An exciton in a square quantum well in a magnetic field

An electron and a hole with m_h/m_e = 1.5 lie between hard walls at z = 0 and 0.75. With p their relative momentum in the plane and r their distance, H = ½(p + A)² − 0.3∂²/∂z_e² − 0.2∂²/∂z_h² − 1/r, and A = 2.5(−y, x), in effective atomic units. In the continuum, enclose E, the lowest level with L_z = 0 that is even about the midplane, measured from (8/9)π² + 2.5.

Bounds are rounded outwards (lower ones down, upper ones up), with the costs Δ rounded down, and θ and the lowest K up. Percentages come from the printed bounds, and the one after “at most” is rounded up.

With ρ the distance in the plane, 1/r ≤ 1/ρ, and dropping the diamagnetic term gives the two-dimensional level n = 1/2, E ≥ −2 − 2.5, the last term being B(L_z − 1)/2.

Subband n is sin(nπz/0.75). The next six pairs of electron and hole subbands of even parity, (2, 2), (1, 3), (3, 1), (2, 4), (3, 3) and (1, 5), cost 3, 16/5, 24/5, 39/5, 8 and 48/5 times (8/9)π² more than the lowest, or at least Δ = 26.3, 28, 42.1, 68.4, 70.1 and 84.2. Hydrogen's ground state and the diamagnetic inequality give ⟨1/r⟩ ≤ √(2⟨K⟩) for the whole kinetic energy K. The ratio of that bound to K's excess over the threshold falls as K grows. So in the higher subbands it is greatest at their lowest K, about 37.6, where it's √75.2/26.3 ≤ θ = 0.33. So 0.67Δ is left after the attraction. Let V(ρ) be the elements of 1/r from the lowest subband, with V₁ the diagonal one. Keeping that subband alone, the planar well of depth V₁ bounds E from above. Completing a square with each higher subband's remaining cost gives the deeper well W = V₁ + ΣV²/(0.67Δ), which bounds it from below. The table shows three of the V. Its W sums five, unrounded, and charges the rest of the variance to the sixth Δ.
ρ | 1/ρ | V₁ | V to (2, 2) | V to (1, 3) | V to (3, 1) | variance of 1/r | W | 0.86/ρ − 0.22 + 3.125ρ²
0.03 | 33.3 | 10.7 | 4.3 | −2.2 | −2.2 | 73 | 13.0 | 28.4
0.04 | 25.0 | 9.57 | 3.6 | −1.9 | −1.9 | 44 | 11.1 | 21.3
0.07 | 14.3 | 7.46 | 2.3 | −1.2 | −1.2 | 14 | 8.01 | 12.1
0.1 | 10.0 | 6.19 | 1.6 | −0.87 | −0.87 | 5.9 | 6.44 | 8.41
0.2 | 5.00 | 3.97 | 0.64 | −0.35 | −0.35 | 0.75 | 4.01 | 4.21
0.3 | 3.33 | 2.92 | 0.31 | −0.17 | −0.17 | 0.16 | 2.92 | 2.93
0.5 | 2.00 | 1.88 | 0.10 | −0.057 | −0.057 | 0.017 | 1.88 | 2.28
0.8 | 1.25 | 1.22 | 0.030 | −0.017 | −0.017 | 0.0015 | 1.22 | 2.86
1 | 1.00 | 0.983 | 0.016 | −0.0095 | −0.0095 | 4.5e-4 | 0.983 | 3.77
The last column is proved to exceed W, so E ≥ −2.5 + 0.22 − 0.86²/(2·0.5²) ≥ −3.76. The mean squared separation along z is 0.5625·(1/6 − 1/π²) ≈ 0.0368, so far out V₁ ≈ 1/ρ − 0.0184/ρ³.

Fine staircases put V₁'s level between −2.4614 and −2.4517, so E ≤ −2.4517. All the V² add up to the variance of 1/r in the lowest subband, so W's sum can stop after a few terms, with the remainder charged to the next Δ:
terms | next Δ | lower | gap/binding | seconds
0 | 26.3 | −2.5867 | 5.5% | 0.4
1 | 28 | −2.5808 | 5.3% | 0.4
2 | 42.1 | −2.5539 | 4.2% | 0.4
3 | 68.4 | −2.5361 | 3.4% | 0.4
5 | 84.2 | −2.5320 | 3.3% | 0.4
So one subband misses at most 3.3% of the binding energy, which is taken at the upper bound. The staircases' own error is 12% of the last gap.

The one-subband state has ⟨ρ⟩ ≈ 0.456 and ⟨V₁⟩ ≈ 2.69, and ⟨V²⟩/Δ is 0.56/26.3 ≈ 0.021 for (2, 2), 0.16/28 ≈ 0.0057 for (1, 3), 0.16/42.1 ≈ 0.0038 for (3, 1), 0.058/68.4 ≈ 8.5e-4 for (2, 4) and 0.24/70.1 ≈ 0.0034 for (3, 3) (uncertified).

Scaling the width, with each E measured from its own subband:
width | θ | lower | upper | gap/binding
0.225 | 0.097 | −3.1242 | −3.1126 | 0.37%
0.45 | 0.2 | −2.7987 | −2.7663 | 1.2%
0.6 | 0.27 | −2.6478 | −2.5946 | 2.1%
0.75 | 0.33 | −2.5320 | −2.4517 | 3.3%
0.9 | 0.41 | −2.450 | −2.329 | 5.2%